Two-dimensional H₂⁺ at a bond length of 0.4 in an elliptical cavity: a lower bound from the local energy, built term by term

An electron moves in the xz plane around two fixed nuclei on the z axis: A, of charge 1, at z = −0.2, and B, of charge 1, at z = 0.2. Its distances are a from A and b from B. A hard wall confines it to a + b ≤ 0.8. E is the ground-state energy. In atomic units, without the constant Coulomb energy between A and B,
  H = −∇²/2 + V, with V = −1/a − 1/b.
A large variational calculation gives E ≈ 8.1520 (computed). The task is to prove a lower bound without a basis set.

The configurations are |a − b| ≤ 0.4 ≤ a + b ≤ 0.8. Let c = (a² + b² − 0.16)/(2ab), the cosine of the angle between the directions to A and B. The lowest state is unique and has no nodes, so it is a function of a and b that is symmetric in a and b. With Δ = ∇²,
  |∇a|² = 1, |∇b|² = 1, ∇a·∇b = c, Δa = 1/a, Δb = 1/b.

The local energy of φ = exp(−S) is
  W = Hφ/φ = V + ΔS/2 − |∇S|²/2.
For any state ψ of this form, integration by parts gives ⟨ψ|H − W|ψ⟩ = ∫|∇ψ − ψ∇φ/φ|²/2 ≥ 0, so E ≥ inf W (Barta's inequality). Here S must be finite inside the region. It may have cusps, but no kink across a line, which would add a delta function to W. W is concave in the coefficients of S, so optimizing them is a convex problem with one constraint for each configuration, and only a few constraints are active. Adding a multiple of f to S changes W at the rate Δf/2 − ∇S·∇f. It can raise the best bound by at most its coefficient times the sum of these rates, weighted by the active constraints' Lagrange multipliers. Limits are for ε → 0⁺. Where W diverges, the constraint is that its leading coefficient is not negative, and the rates are those of that coefficient. The rates use the printed coefficients. Multipliers and optimized values are only computed. The multipliers add up to 1, apart from those where W diverges, and negligible ones are left out. “Proved” means that W ≥ the bound, with its denominators cleared, was verified rigorously for all configurations by Bernstein subdivision. Proved bounds are rounded down, and the gaps and their percentages come from the bounds and E as printed.

Start with S = α(a + b) + β ln(0.8 − a − b), for which
  W = (α − 2)/(2a) + (α − 2)/(2b) − β/(2a(0.8 − a − b)) − β/(2b(0.8 − a − b)) − β/(0.8 − a − b)² − βc/(0.8 − a − b)² − (α − β/(0.8 − a − b))² − c(α − β/(0.8 − a − b))².
With β = −1 and α = 0.5, E ≥ 4.7 is proved, which leaves a gap of 3.5 to the computed E.
At the optimum, the active constraints are:
  (1) a = 0.238, b = 0.238 (in the midplane): multiplier 1
  (2) a = 0.4 − ε, b = 0.4 − ε (at the wall, in the midplane): ε²W → −3β²/8 − 3β/8, multiplier 15
Constraint (1) lies on a = b, where
  W = (α − 2)/b − 5β/(2b(2 − 5b)) + β(2 − 25b²)/(4b²(2 − 5b)²) − 25β/(4(2 − 5b)²) − 2(25b² − 1)(α − 2.5β/(2 − 5b))²/(625b⁴) − (0.04α(25b² − 2)/b² + α − 0.1β(25b² − 2)/(b²(2 − 5b)) − 2.5β/(2 − 5b))²/2.

Each new term comes from a scan of simple ones, with constants sized from the variational wave function. Every candidate in turn is added, with all the coefficients roughly optimized, and one is picked by how much of the gap it closes, with a penalty for a long Δf. The other candidates shown are sampled afterwards, favouring those that gain, but leaving out any that beat it or nearly tie. Pairs of the candidates shown are tried too, though some may be skipped. A pair is kept only if it looks clearly better than those tried that include the term picked and have no tiny coefficient. The search also tries dropping a term that it added earlier, or changing any constant in it. These tries are reported only when they are adopted.

Round 1. About 35 candidates are tried for a term γf, including these:
  f = a² + b², Δf = 8.
  f = ln(0.2 + a²) + ln(0.2 + b²), Δf = 4/(0.2 + a²) − 4a²/(0.2 + a²)² + 4/(0.2 + b²) − 4b²/(0.2 + b²)².
  f = a/(1 + a) + b/(1 + b), Δf = 1/(a(1 + a)) − 3/(1 + a)² + 2a/(1 + a)³ + 1/(b(1 + b)) − 3/(1 + b)² + 2b/(1 + b)³.
  f = ln(a + b), Δf = 4/(25ab(a + b)²).
  f = ln(1 + a) + ln(1 + b), Δf = 1/(a(1 + a)) − 1/(1 + a)² + 1/(b(1 + b)) − 1/(1 + b)².
  f = ln(0.02 + a²) + ln(0.02 + b²), Δf = 4/(0.02 + a²) − 4a²/(0.02 + a²)² + 4/(0.02 + b²) − 4b²/(0.02 + b²)².
With all the coefficients optimized again:
  f | rates at (1), (2) | weighted sum | best γ | bound
  a² + b² | 2.0, 0 | 2 | 1.8 | 7.5
  ln(0.2 + a²) + ln(0.2 + b²) | 4.3, 0 | 4.3 | 0.48 | 6.7
  a/(1 + a) + b/(1 + b) | −1.1, 0 | −1.1 | −2.7 | 7.2
  ln(a + b) | −2.6, 0 | −2.6 | −0.15 | 5.0
  ln(1 + a) + ln(1 + b) | −0.66, 0 | −0.66 | −4.7 | 7.3
  ln(0.02 + a²) + ln(0.02 + b²) | −13, 0 | −13 | −0.10 | 5.9
Keep a² + b², so that S = α(a + b) + β ln(0.8 − a − b) + γ(a² + b²).
With γ = 1.8, β = −0.93 and α = −0.24, E ≥ 7.45 is proved, which leaves a gap of 0.70.
At the optimum, the active constraints are:
  (1) a = 0.31, b = 0.09 (between A and B, on the side of B): W = −0.0968γ² + 2000α/279 − 5000β/279 + 4γ − 4000/279, multiplier 0.67
  (2) a = 0.425, b = 0.208 (on the side of B): multiplier 0.33
Constraint (1) lies on a = 0.2 + 0.5ℓ, b = 0.2 − 0.5ℓ for some ℓ, where
  W = 4γ + 5(2α − 5β − 4)/(2(2 + 5ℓ)) + 5(2α − 5β − 4)/(2(2 − 5ℓ)) − (0.2γ(2 + 5ℓ) − 0.2γ(2 − 5ℓ))²/2.

Round 2. About 35 candidates are tried for a term δf, including these:
  f = 1/(a² + b²), Δf = −8/(a² + b²)² + 8a²/(a² + b²)³ + 8b²/(a² + b²)³ + 16abc/(a² + b²)³.
  f = ln(0.02 + a²) + ln(0.02 + b²).
  f = ab/(0.1 + ab), Δf = 4(10ab − 1)(2 − 25a² − 25b²)/(5ab(1 + 10ab)³).
  f = ab, Δf = a/b + b/a + 2c.
  f = (a − b)²/(0.2 + (a − b)²), Δf = 4(1 + 5a − 5b)(1 − 5a + 5b)(2 − 5a² + 10ab − 5b²)/(5ab(1 + 5a² − 10ab + 5b²)³).
With all the coefficients optimized again:
  f | rates at (1), (2) | weighted sum | best δ | bound
  1/(a² + b²) | −170, 250 | −31 | no gain (meaning under about 1% of what is left to gain)
  ln(0.02 + a²) + ln(0.02 + b²) | 54, −84 | 8.5 | 0.0091 | 7.55
  ab/(0.1 + ab) | 4.1, −15 | −2.2 | −0.050 | 7.57
  ab | 1.0, −3.9 | −0.62 | −0.81 | 7.96
  (a − b)²/(0.2 + (a − b)²) | −5.0, −1.5 | −3.8 | −0.0090 | 7.51
Keep ab, so that S = α(a + b) + β ln(0.8 − a − b) + γ(a² + b²) + δab.
With δ = −0.8, γ = 1.54, β = −1 and α = −0.098, E ≥ 7.958 is proved, which leaves a gap of 0.19.
At the optimum, the active constraints are:
  (1) a = 0.413, b = 0.153 (on the side of B): multiplier 0.53
  (2) a = 0.33, b = 0.07 (between A and B, on the side of B): multiplier 0.47
  (3) a = 0.4 − ε, b = 0.4 − ε (at the wall, in the midplane): ε²W → −3β²/8 − 3β/8, multiplier 13

Round 3. About 25 candidates are tried for a term ηf, including these:
  f = ln(0.05 + a² + b²), Δf = 416/(1 + 20a² + 20b²)².
  f = (a − b)⁴, Δf = 4(a − b)³/a − 4(a − b)³/b + 24(1 − c)(a − b)².
  f = ln(0.2 + a² + b²), Δf = 56/(1 + 5a² + 5b²)².
  f = ln(0.1 + a) + ln(0.1 + b), Δf = 1/(a(0.1 + a)) − 1/(0.1 + a)² + 1/(b(0.1 + b)) − 1/(0.1 + b)².
  f = a/(0.1 + a) + b/(0.1 + b), Δf = 1/(a(0.1 + a)) − 3/(0.1 + a)² + 2a/(0.1 + a)³ + 1/(b(0.1 + b)) − 3/(0.1 + b)² + 2b/(0.1 + b)³.
  f = ln(0.05 + ab), Δf = −8(2 − 25a² − 25b²)/(5ab(1 + 20ab)²).
With all the coefficients optimized again:
  f | rates at (1), (2), (3) | weighted sum | best η | bound
  ln(0.05 + a² + b²) | −20, 16, 0 | −3.1 | −0.026 | 8.012
  (a − b)⁴ | 0.40, 1.1, 0 | 0.73 | 0.25 | 8.134
  ln(0.2 + a² + b²) | −11, 9.7, 0 | −1.3 | −0.070 | 7.993
  ln(0.1 + a) + ln(0.1 + b) | −30, 29, 0 | −2.3 | −0.011 | 7.972
  a/(0.1 + a) + b/(0.1 + b) | −13, 6.9, 0 | −3.6 | −0.011 | 7.989
  ln(0.05 + ab) | −23, 17, 0 | −4.2 | −0.023 | 8.017
Keep (a − b)⁴, so that S = α(a + b) + β ln(0.8 − a − b) + γ(a² + b²) + δab + η(a − b)⁴.
With η = 0.254, δ = −0.787, γ = 1.5543, β = −1 and α = −0.1166, E ≥ 8.1341 is proved, which leaves a gap of 0.018.
At the optimum, the active constraints are:
  (1) a = 0.453, b = 0.114 (on the side of B): multiplier 0.42
  (2) a = 0.2, b = 0.2 (between A and B, in the midplane): W = 5α − 25β/2 + 4γ − 10, multiplier 0.42
  (3) a = 0.37, b = 0.032 (on the side of B): multiplier 0.13
  (4) a = 0.284, b = 0.284 (in the midplane): multiplier 0.03
  (5) a = 0.4 − ε, b = 0.4 − ε (at the wall, in the midplane): ε²W → −3β²/8 − 3β/8, multiplier 14

Round 4. About 25 candidates are tried for a term ζf, including these:
  f = (a − b)²/(0.2 + (a − b)²).
  f = ln(0.05 + a² + b²).
  f = ln(0.1 + ab), Δf = −4(2 − 25a² − 25b²)/(5ab(1 + 10ab)²).
  f = (a − b)²/(0.02 + (a − b)²), Δf = 8(2 − 325a² + 650ab − 325b² + 1250a⁴ − 5000a³b + 7500a²b² − 5000ab³ + 1250b⁴)/(ab(1 + 50a² − 100ab + 50b²)³).
With all the coefficients optimized again:
  f | rates at (1), (2), (3), (4), (5) | weighted sum | best ζ | bound
  (a − b)²/(0.2 + (a − b)²) | −6.1, 20, −27, 9.9, 0 | 2.6 | 0.0028 | 8.1400
  ln(0.05 + a² + b²) | −25, 31, 9.0, −15, 0 | 3.2 | no gain
  ln(0.1 + ab) | −16, 0, 42, −12, 0 | −1.6 | no gain
  (a − b)²/(0.02 + (a − b)²) | −5.2, 200, −23, 99, 0 | 82 | 0.000042 | 8.1360
Keep (a − b)²/(0.2 + (a − b)²), so that S = α(a + b) + β ln(0.8 − a − b) + γ(a² + b²) + δab + η(a − b)⁴ + ζ(a − b)²/(0.2 + (a − b)²).
With ζ = 0.003, η = 0.287, δ = −0.76, γ = 1.5434, β = −1 and α = −0.11795, E ≥ 8.1398 is proved, which leaves a gap of 0.012.

In all, S = −0.11795(a + b) − ln(0.8 − a − b) + 1.5434(a² + b²) − 0.76ab + 0.287(a − b)⁴ + 0.003(a − b)²/(0.2 + (a − b)²)
gives E ≥ 8.1398. The gap is 0.35% of the first one. Optimized, all the terms give 8.1400, and leaving out one that was added earlier would give:
  without a² + b²: 7.30
  without ab: 7.92
  without (a − b)⁴: 8.075